A spin-6 Bose gas with collision energies 6, 3, 6, 7, 0, 7, 6: bounds for all particle numbers

N bosons of spin f = 6 share one spatial mode, so each has 13 states. With n_F the number of pairs of total spin F = 0, 2, 4, 6, 8, 10, 12,
H = 6 n₀ + 3 n₂ + 6 n₄ + 7 n₆ + 7 n₁₀ + 6 n₁₂.
Bound the ground-state energy E_N for every N, and the energy per pair e = lim 2E_N/N².

Bounds are rounded outwards (lower ones down, upper ones up), and the certificate's constant and x_F terms down. Gaps and percentages come from the printed numbers.

The energy per pair is linear in the fractions x_F of pairs with each F, and any condensate bounds it from above. In one Zeeman state the x_F are squared Clebsch–Gordan coefficients, and the energies are about 6 for |6⟩, 6.478 for |5⟩, 4.222 for |4⟩, 5.377 for |3⟩, 5.445 for |2⟩, 5.050 for |1⟩ and 5.210 for |0⟩. The lowest has x = (0, 0, 0, 0, 45/133, 110/437, 66/161). Among all superpositions of two Zeeman states, the following have the two lowest interior minima. The state √p |4⟩ + √(1 − p) |−4⟩ has at most 4.2217 p² + 4.2217 (1 − p)² + 7.2817 p(1 − p), which is at most 3.932 at p = 1/2. The state √p |5⟩ + √(1 − p) |−4⟩ has at most (149/23) p² + 4.2217 (1 − p)² + 6.9030 p(1 − p), which is at most 4.066 at p = 0.203. Varying all 13 amplitudes gives e ≤ 3.905, with x ≈ (0.077, 0, 0.136, 0.002, 0.383, 0.198, 0.204).

For k = 1, …, 12, the rank-k multipole's square, N + 2 Σ R_k(F) n_F with the 6j symbol R_k(F) = 13{6 6 F; 6 6 k}, isn't negative. So G_k = Σ R_k(F) x_F ≥ −1/(N − 1), which tends to 0. Minimizing over the x_F under such conditions bounds e from below. Start from e ≥ 0 at x₈ = 1, and each time impose the violated one that gains most. Only the closest runners-up are named, and bounds come from the unrounded minima.
1. G₅ = (−5236 x₀ − 578 x₂ + 2320 x₄ − 903 x₆ − 930 x₈ + 1749 x₁₀ + 484 x₁₂)/5236 is −0.178 there. Imposing G₅ ≥ 0 gives e ≥ 1.716, at x₄ = 93/325 and x₈ = 232/325. In its place, G₆ (which was −0.33) would give 1.493, G₂ (which was −0.48) would give 1.133 and G₁ (which was −0.14) would give 0.857.
2. G₆ = (14212 x₀ − 1938 x₂ − 3800 x₄ + 5253 x₆ − 4710 x₈ + 5797 x₁₀ + 484 x₁₂)/14212 is −0.313 there. Imposing G₆ ≥ 0 gives e ≥ 2.941, at x₀ ≈ 0.030, x₈ ≈ 0.575 and x₁₀ ≈ 0.395. In its place, G₁ (which was −0.32) would give 2.399 and G₂ (which was −0.24) would give 2.192.
3. G₂ = (770 x₀ + 609 x₂ + 280 x₄ − 105 x₆ − 370 x₈ − 275 x₁₀ + 484 x₁₂)/770 is −0.39 there. Imposing G₂ ≥ 0 gives e ≥ 3.401, at x₀ ≈ 0.017, x₂ ≈ 0.326, x₈ ≈ 0.325 and x₁₀ ≈ 0.332. In its place, G₃ (which was −0.091) would give 3.168.
4. G₃ = (−308 x₀ − 184 x₂ + 19 x₄ + 140 x₆ + 58 x₈ − 132 x₁₀ + 121 x₁₂)/308 is −0.293 there. Imposing G₃ ≥ 0 gives e ≥ 3.737, at x₀ ≈ 0.029, x₂ ≈ 0.080, x₈ ≈ 0.377, x₁₀ ≈ 0.238 and x₁₂ ≈ 0.276. In its place, G₁ (which was −0.26) would give 3.614.
5. G₁₁ = (−208012 x₀ + 100947 x₄ + 42504 x₆ + 5566 x₈ + 208 x₁₀ + x₁₂)/208012 is −0.019 there. Imposing G₁₁ ≥ 0 gives e ≥ 3.789, at x₀ ≈ 0.017, x₂ ≈ 0.110, x₆ ≈ 0.038, x₈ ≈ 0.358, x₁₀ ≈ 0.230 and x₁₂ ≈ 0.247.
All 12 now hold. As Σ x_F = 1,
6 x₀ + 3 x₂ + 6 x₄ + 7 x₆ + 7 x₁₀ + 6 x₁₂ ≥ 3.7893 + 3.476 G₅ + 7.904 G₆ + 1.795 G₂ + 1.252 G₃ + 2.761 G₁₁ + 0.714 x₄,
so for every N, 3.7893 N(N − 1) − 17.188 N ≤ 2E_N ≤ 3.905 N(N − 1). This certificate is rounded.

Unrounded, the best condensate has, for k ≤ 8, G₁ ≈ 0, G₂ ≈ 0, G₃ ≈ 0, G₄ ≈ 0.20, G₅ ≈ 0, G₆ ≈ 0.0023, G₇ ≈ 0, G₈ ≈ 0.29. With its energy rounded up to 3.905, the excess of 0.1157 over 3.7893 comes from the certificate's terms (multiplier times value in the unrounded state), led by 0.714·0.136 for x₄ (84%) and 7.904·0.00225 for G₆ (15%). The other 1% is rounding.

Any q of the bosons have at least the q-particle ground energy, so that energy per pair also bounds e. It can be taken for the plain H, or after subtracting the best multiples of the G_k.
q | levels | e ≥, plain | e ≥, with G_k | gap | time
2 | 7 | 0.000 | 3.789 | 9.8% | 3 ms
3 | 25 | 1.797 | 3.789 | 9.8% | 0.2 s
4 | 86 | 1.797 | 3.789 | 9.8% | 0.5 s
6 | 676 | 2.858 | 3.791 | 9.6% | 4 s
Gaps are shares of 463/91 − 3.905, the gain over the mean pair energy. So 3.791 ≤ e ≤ 3.905, with the lower bound from the row q = 6, whose own certificate isn't printed. With the energy capped at that upper bound, the linear program proves that the optimal condensate has a spin per boson, √(42 G₁), of at most 3.00.

At finite N, the bounds on E_N are:
N | ≥ (same certificate) | ≥ (linear program at this N) | ≤ (diagonalization) | ≤ (condensate)
4 | −11.7 | 2.0 | 10.8 | 23.5
5 | −5.1 | 7.0 | 26.5 | 39.1
6 | 5.2 | 16.5 | 42.9 | 58.6
8 | 37.3 | 50.9 | 85.6 | 109.4
9 | 59.0 | 73.5 | 117.0 | 140.6